Three-spin clusters in a Heisenberg magnet on a graph of six sites and eleven bonds

Site i has spin sᵢ and spin vector Sᵢ (ħ = 1). Enclose the lowest eigenvalue E₀ of
  (a) H = 4S₁·S₂ + 2S₁·S₃ + 2S₁·S₄ + 2S₂·S₄ + 2S₂·S₅ + 2S₃·S₄ + 2S₃·S₅ + S₃·S₆ + 4S₄·S₅ + 2S₄·S₆ + S₅·S₆, with all spins 1/2
  (b) H = S₁·S₂ + 2S₁·S₃ + S₁·S₄ + S₂·S₄ + 2S₂·S₅ + S₃·S₄ + 4S₃·S₅ + S₃·S₆ + S₄·S₅ + 2S₄·S₆ + S₅·S₆, with all spins 1/2
  (c) H = 3S₁·S₂ + S₁·S₃ − S₁·S₄ − S₂·S₄ + S₂·S₅ + S₃·S₄ + 3S₃·S₅ − S₃·S₆ + S₄·S₅ − S₄·S₆ − S₅·S₆, with all spins 1/2

Bounds are rounded outwards (lower ones down, upper ones up). Percentages come from the rounded numbers as printed.

(a) Giving each term its own lowest eigenvalue, E₀ ≥ −18. On the doublets of three spins ½, the swaps 2Sᵢ·Sⱼ + ½ act as reflections in mirrors 60° apart. So a cluster with couplings u, v, w has the levels −(u + v + w)/4 ± R/2, with R² = u² + v² + w² − uv − uw − vw, and a quartet at (u + v + w)/4. Split H into these parts:
  (7/4)S₁·S₂ + (7/4)S₁·S₃ has R² = 49/16 + 49/16 − 49/16 = 49/16, minimum −7/4
  (7/4)S₁·S₂ + (7/4)S₁·S₄ + (7/4)S₂·S₄ has R² = 49/16 + 49/16 + 49/16 − 49/16 − 49/16 − 49/16 = 0, minimum −21/16
  (1/2)S₁·S₂ + (1/2)S₂·S₅ has R² = 1/4 + 1/4 − 1/4 = 1/4, minimum −1/2
  (1/4)S₁·S₃ + (1/4)S₁·S₄ + (1/4)S₃·S₄ has R² = 1/16 + 1/16 + 1/16 − 1/16 − 1/16 − 1/16 = 0, minimum −3/16
  (1/4)S₂·S₅ + (1/4)S₃·S₅ has R² = 1/16 + 1/16 − 1/16 = 1/16, minimum −1/4
  (1/4)S₂·S₄ + (5/4)S₂·S₅ + (5/4)S₄·S₅ has R² = 1/16 + 25/16 + 25/16 − 5/16 − 5/16 − 25/16 = 1, minimum −19/16
  (7/4)S₃·S₄ + (7/4)S₃·S₅ + (7/4)S₄·S₅ has R² = 0, minimum −21/16
  S₃·S₆ + S₄·S₆ has R² = 1 + 1 − 1 = 1, minimum −1
  S₄·S₅ + S₄·S₆ + S₅·S₆ has R² = 1 + 1 + 1 − 1 − 1 − 1 = 0, minimum −3/4
The shared terms add up: 7/4 + 7/4 + 1/2 = 4 for S₁·S₂; 7/4 + 1/4 = 2 for S₁·S₃, S₁·S₄, S₂·S₄; 1/2 + 1/4 + 5/4 = 2 for S₂·S₅; 1/4 + 7/4 = 2 for S₃·S₄, S₃·S₅; 5/4 + 7/4 + 1 = 4 for S₄·S₅; 1 + 1 = 2 for S₄·S₆. So E₀ ≥ −33/4 = −8.25.

For an upper bound, take 3a + b + c, where a = (1,2)(3,6)(4,5), b = (1,3)(2,5)(4,6), c = (1,4)(2,6)(3,5) are products of singlets (↑↓ − ↓↑)/√2. Between two of them, Sᵢ·Sⱼ is −3/4 or 3/4 times the overlap if their bonds link i to j in an odd or even number of steps, and otherwise 0. So
  ⟨a|H|a⟩ = (3/4)(−4 − 1 − 4) = −27/4
  ⟨a|b⟩ = 1/4, ⟨a|H|b⟩ = (3/16)(−4 − 2 − 2 + 2 − 2 + 2 − 2 − 1 − 4 − 2 + 1) = −21/8
  ⟨a|c⟩ = 1/4, ⟨a|H|c⟩ = (3/16)(−4 − 2 − 2 + 2 − 2 + 2 − 2 − 1 − 4 − 2 + 1) = −21/8
  ⟨b|H|b⟩ = (3/4)(−2 − 2 − 2) = −9/2
  ⟨b|c⟩ = 1/4, ⟨b|H|c⟩ = (3/16)(−4 − 2 − 2 + 2 − 2 + 2 − 2 − 1 − 4 − 2 + 1) = −21/8
  ⟨c|H|c⟩ = (3/4)(−2 − 2) = −3
and ⟨H⟩ = [9·(−27/4) + 6·(−21/8) + 6·(−21/8) − 9/2 + 2·(−21/8) − 3]/[9 + 6·(1/4) + 6·(1/4) + 1 + 2·(1/4) + 1] = −210/29 ≤ −7.2413.

Hence −8.25 ≤ E₀ ≤ −7.2413, a gap of 14% of the trial energy's depth below the spectrum's mean (at 0). Numerically (uncertified) E₀ ≈ −7.2999, so the lower bound has 94% of the slack.

(b) Term by term, E₀ ≥ −51/4. Split H into these parts:
  S₁·S₂ + S₁·S₄ + S₂·S₄ has R² = 0, minimum −3/4
  2S₁·S₃ + 2S₃·S₅ has R² = 4 + 4 − 4 = 4, minimum −2
  2S₂·S₅ + 2S₃·S₅ has R² = 4, minimum −2
  S₃·S₄ + S₃·S₆ + S₄·S₆ has R² = 0, minimum −3/4
  S₄·S₅ + S₄·S₆ + S₅·S₆ has R² = 0, minimum −3/4
Here 2 + 2 = 4 for S₃·S₅; 1 + 1 = 2 for S₄·S₆. So E₀ ≥ −25/4 = −6.25.

For an upper bound, take 3a + 2b, where a = (1,2)(3,5)(4,6), b = (1,3)(2,5)(4,6). So
  ⟨a|H|a⟩ = (3/4)(−1 − 4 − 2) = −21/4
  ⟨a|b⟩ = 1/2, ⟨a|H|b⟩ = (3/8)(−1 − 2 − 2 − 4 − 2) = −33/8
  ⟨b|H|b⟩ = (3/4)(−2 − 2 − 2) = −9/2
and ⟨H⟩ = [9·(−21/4) + 12·(−33/8) + 4·(−9/2)]/[9 + 12·(1/2) + 4] = −459/76 ≤ −6.0394.

Hence −6.25 ≤ E₀ ≤ −6.0394, a gap of 3.5% of the trial energy's depth below the spectrum's mean (at 0). Numerically E₀ ≈ −6.0578, so the lower bound has 91% of the slack.

(c) Term by term, E₀ ≥ −35/4. Split H into these parts:
  −S₄·S₆ ≥ −1/4
  (2/3)S₁·S₂ + (1/3)S₁·S₃ has R² = 4/9 + 1/9 − 2/9 = 1/3, minimum −1/4 − √3/6
  (2/3)S₁·S₂ − S₁·S₄ − S₂·S₄ has R² = 4/9 + 1 + 1 + 2/3 + 2/3 − 1 = 25/9, minimum −1/2
  (5/3)S₁·S₂ + S₂·S₅ has R² = 25/9 + 1 − 5/3 = 19/9, minimum −2/3 − √19/6
  (2/3)S₁·S₃ + (4/3)S₃·S₅ has R² = 4/9 + 16/9 − 8/9 = 4/3, minimum −1/2 − √3/3
  S₃·S₄ + S₃·S₅ + S₄·S₅ has R² = 0, minimum −3/4
  (2/3)S₃·S₅ − S₃·S₆ − S₅·S₆ has R² = 25/9, minimum −1/2
Here 2/3 + 2/3 + 5/3 = 3 for S₁·S₂; 1/3 + 2/3 = 1 for S₁·S₃; 4/3 + 1 + 2/3 = 3 for S₃·S₅. So E₀ ≥ −41/12 − √3/2 − √19/6 ≥ −5.0092.

For an upper bound, take the state with
  the singlets S₁·S₂ = S₃·S₅ = −3/4
  S₄ᶻ = S₆ᶻ = 1/2
A bond between separate factors of the state gives ⟨Sᵢᶻ⟩⟨Sⱼᶻ⟩. This gives ⟨H⟩ = 3·(−3/4) + 3·(−3/4) − (1/2)·(1/2) = −19/4 = −4.75.

Hence −5.0092 ≤ E₀ ≤ −4.75, a gap of 5.5% of the trial energy's depth below the spectrum's mean (at 0). Numerically E₀ ≈ −4.9046, so the upper bound has 60% of the slack.